Lower bounds from spin-reflection positivity for butalene in the Pariser–Parr–Pople model

The molecule is C₆H₄, with the SMILES C1=CC2=C1C=C2. Its six carbons, numbered in that order, have one π orbital each, and the seven bonds are 1–2–3–4–5–6, 1–4 and 3–6. The Hamiltonian is H = −t Σ hᵢⱼ + U Σ nᵢ↑nᵢ↓ + Σ Vᵢⱼ(nᵢ − 1)(nⱼ − 1), where hᵢⱼ = Σσ (c†ᵢσ cⱼσ + h.c.) hops along a bond. Here t = 2.4 eV and U = 11.26 eV. The geometry is idealized as flat, with bonds of 1.4 Å and regular rings. The last sum has each pair of atoms once. At r Å apart, Vᵢⱼ is Ohno's form U/√(1 + (Ur/14.4)²) rounded to 0.01 eV, which at the shortest distances gives 7.59 eV at 1.40 Å, 6.11 eV at 1.98 Å and 4.68 eV at 2.80 Å.

E(M) is the lowest energy of this finite lattice model with six π electrons and Sᶻ = M, that is, with total spin at least M. We certify these energies and the spin gap.

Bounds are rounded outwards (lower ones down, upper ones up), unless marked ≈. Differences and percentages come from the printed numbers, and errors marked < are rounded up.

Atoms 1, 3 and 5 form one sublattice, against three in the other, and we start from half the difference, M = 0. Exchange particles and holes for the down spins, with a sign on one sublattice. A state becomes a 20×20 matrix W, indexed by the occupations a of three up electrons and b of three down holes. H acts as L(W) = TW + WT + D∘W, where T is the spinless hopping, ∘ multiplies entries, and D(a, b) = ½Σᵢⱼ Vᵢⱼ(aᵢ − bᵢ)(aⱼ − bⱼ) with Vᵢᵢ = 11.26 eV. Moving one electron from atom 1 to 2 costs D = 11.26 − 7.59 = 3.67 eV. The matrix V has no eigenvalue below 1.77 eV, so the cross term −a·Vb is minus a Gram matrix.

Replacing a Hermitian W by |W| can't raise that term and changes no other, so some lowest state has W₀ ⪰ 0 (Lieb). If W ≻ 0 and L(W) ⪰ eW, then E(0) tr(W₀W) = tr(W₀L(W)) ≥ e tr(W₀W). This matrix form of Barta's bound needs only 20×20 factorizations for 400 amplitudes. The Hückel levels are ±5.794, ±2.400 and ±0.994 eV. W = 1 has L(W) = 2T, so the lowest three give e ≈ 2×(−9.188) = −18.376 eV. The best determinant found gives −12.17677 eV and a converged Lanczos vector −13.21352 eV. Errors below are measured from the latter, as shares of the correlation energy between the two, 1.03675 eV.

The matrix exp(−βT) is a projected spin-density-wave state, and multiplying its entries by exp(−gD), a Jastrow factor, keeps it positive (β and g are in 1/eV). With tr W² = 1 and δ = 10⁻⁷ added to the diagonal, the largest e and the Rayleigh quotient bracket E(0) (a dash is below −100):

β | g = 0 | g = 0.02 | g = 0.05 | g = 0.07 | g = 0.1
0.3 | [−21.5, −12.31] | [−14.8, −12.22] | [−14.21, −11.9] | [−14.4, −11.6] | [−14.7, −11.1]
0.5 | [–, −12.61] | [−43, −12.81] | [−14.9, −12.90] | [−13.81, −12.83] | [−14.06, −12.59]
0.7 | [–, −12.46] | [−68, −12.80] | [−20.3, −13.06] | [−15.6, −13.10] | [−13.92, −13.00]
1.5 | [–, −12.0] | [–, −12.55] | [−44, −12.96] | [−30, −13.10] | [−21.1, −13.142]
3 | [–, −12.0] | [–, −12.50] | [−51, −12.92] | [−42, −13.06] | [−46, −13.117]
10 | [–, −12.0] | [–, −12.49] | [–, −12.92] | [–, −13.06] | [–, −13.115]

The best lower bound here, at β = 0.5 and g = 0.07, errs by 58%, and the best upper bound, at β = 1.5 and g = 0.1, by 6.9%. The latter state's own lower bound is worse than that of W = 1. Lanczos vectors grown from W = 1 needn't be positive, so δ is tuned for their lower bounds.

steps | least eigenvalue of W | δ | E(0) ≥ | error | E(0) ≤ | error
4 | −0.02 | 0.1 | −14.28 | 103% | −12.262 | 92%
8 | 3×10⁻⁶ | 0.1 | −13.77 | 54% | −13.191 | 2.2%
12 | 0.002 | 0.003 | −13.290 | 7.4% | −13.21337 | 0.014%
16 | 0.002 | 3×10⁻⁴ | −13.2154 | 0.18% | −13.21352 | <0.0010%

After 34 Lanczos steps, W's eigenvalues begin 0.951, 0.197, 0.178, 0.088 and 0.083. With δ = 10⁻⁷ it proves −13.21353 ≤ E(0) ≤ −13.21352 eV, in 0.01 s. Other sectors go the same way.

M | size of W | free electrons | E(M) ≥ | E(M) ≤ | E(M) − E(M − 1)
0 | 20 | −18.376 | −13.2136 | −13.2135 | –
1 | 15 | −16.388 | −11.7528 | −11.7527 | [1.4607, 1.4609]
2 | 6 | −11.588 | −8.3586 | −8.3585 | [3.3941, 3.3943]
3 | 1 | 0.000 | 0.0000 | 0.0000 | [8.3585, 8.3586]

So the ground state is a singlet, and the lowest state of higher spin is 1.4607 to 1.4609 eV above it, against 1.988 eV for free electrons.